How strongly can electrons and light ions of charge 2 bind?

Electrons of charge −1 and mass 1 neutralize ions of charge 2 and principal masses 4, 4 and 12, in three dimensions, with Coulomb forces, in Hartree units. Both are fermions, whose numbers of flavours (spins and valleys, electrons first) are (2, 1), (2, 2), (4, 2), (8, 4) or (8, 8). We bound e, the least energy per ion over all numbers of particles.

The ratios of lower to upper bounds come from the printed numbers, and are rounded up.

Freeze one species, and let the other, with ν flavours and density ρ, move among them. By the Lieb–Thirring inequality its kinetic energy is at least K∫ρ^(5/3), with K = 0.3(6π²/(1.456ν))^(2/3)/m, where the geometric mean mass m is 1 for electrons and 5.769 for ions. Each step is rounded to the safe side.

Baxter's inequality bounds the whole Coulomb energy by −pΣ1/Dᵢ, Dᵢ being a moving particle's distance to the nearest frozen one, and p = 5 for electrons or 8 for ions. Add and subtract μ for each moving particle. Minimizing over ρ, the well (p/r − μ)₊ around each frozen particle costs at most w/√μ, with w = (π²/2)(0.6/K)^(3/2)p³. So e ≥ −2μ − w/√μ for electrons, and −μ − 2w/√μ for ions.

Flavours | (2, 1) | (2, 2) | (4, 2) | (8, 4) | (8, 8)
electrons move: K | 2.235 | 2.235 | 1.408 | 0.8869 | 0.8869
w | 85.81 | 85.81 | 171.6 | 343.3 | 343.3
best μ | 7.72 | 7.72 | 12.3 | 19.5 | 19.5
e ≥ | −46.4 | −46.4 | −73.6 | −117 | −117
ions move: K | 0.6150 | 0.3874 | 0.3874 | 0.2440 | 0.1537
w | 2435 | 4870 | 4870 | 9743 | 19488
best μ | 181 | 287 | 287 | 456 | 724
e ≥ | −543 | −862 | −862 | −1369 | −2173

Thomas–Fermi theory keeps the screening. By Teller's theorem its molecules lie above their separate atoms. For an atom of charge z, any screened potential zχ(br)/r with χ(0) = 1 gives E ≥ −1.6π(0.6/K)^(3/2)z^(5/2)I/√b − z²bJ/2, with I = ∫χ^(5/2)dy/√y and J = ∫χ′²dy. The best b turns that into −cz^(7/3)/K.

χ(y) | I, a Beta function | J | c ≤
(1 − y)⁴, cut at 1 | B(1/2, 11) = 0.5405 | 16/7 | 2.309
(1 − y)⁷, cut at 1 | B(1/2, 37/2) = 0.4149 | 49/13 | 2.287
(1 + y)^(−3) | B(1/2, 7) = 0.6820 | 9/7 | 2.225
(1 + y)^(−7/2) | B(1/2, 33/4) = 0.6265 | 49/32 | 2.229

By the Lieb–Oxford inequality, exchange and correlation gain at most 1.64∫ρ^(4/3). A share x of the kinetic energy caps that at 1.64²/(4xK) for each moving particle (all for unit charge; moving ions have z = 1/2, and 16 times the energy). So e ≥ −a/(1 − x) − s/x, which at best is −(√a + √s)², with the atoms' a = 11.22/K and s = 1.3448/K for electrons, and 14.13/K and 10.7584/K for ions. Finally, split H = (T₁ + θV) + (T₂ + (1 − θ)V) to use both kinetic energies. Bounds −A and −B go with the coupling's square, so e ≥ −θ²A − (1 − θ)²B, or −AB/(A + B) at best.

Flavours | (2, 1) | (2, 2) | (4, 2) | (8, 4) | (8, 8)
electrons move: a | 5.021 | 5.021 | 7.969 | 12.66 | 12.66
s | 0.6018 | 0.6018 | 0.9552 | 1.517 | 1.517
e ≥ | −9.10 | −9.10 | −14.5 | −23.0 | −23.0
ions move: a | 22.98 | 36.48 | 36.48 | 57.91 | 91.94
s | 17.50 | 27.78 | 27.78 | 44.10 | 70.00
e ≥ | −80.6 | −128 | −128 | −204 | −323
electrons' θ, by Teller | 0.90 | 0.93 | 0.90 | 0.90 | 0.93
e ≥, both, by Baxter | −42.8 | −44.1 | −67.9 | −108 | −112
e ≥, both, by Teller | −8.18 | −8.50 | −13.1 | −20.7 | −21.5

From above, distant atoms with two electrons in one spherical 1s orbital and the direction-averaged reduced mass 36/43 give e ≤ −2.384. Fermi seas at ion density n give tn^(2/3) − un^(1/3), or −u²/(4t) at best.

Flavours | (2, 1) | (2, 2) | (4, 2) | (8, 4) | (8, 8)
t, kinetic | 9.906 | 9.614 | 6.241 | 3.932 | 3.816
u, exchange | 5.487 | 4.739 | 4.355 | 3.456 | 2.985
e ≤, seas | −0.759 | −0.583 | −0.759 | −0.759 | −0.583
best lower/best upper | 3.44 | 3.57 | 5.50 | 8.69 | 9.02

So the matter is stable, and its binding is known to within a factor that runs from 3.44 to 9.02.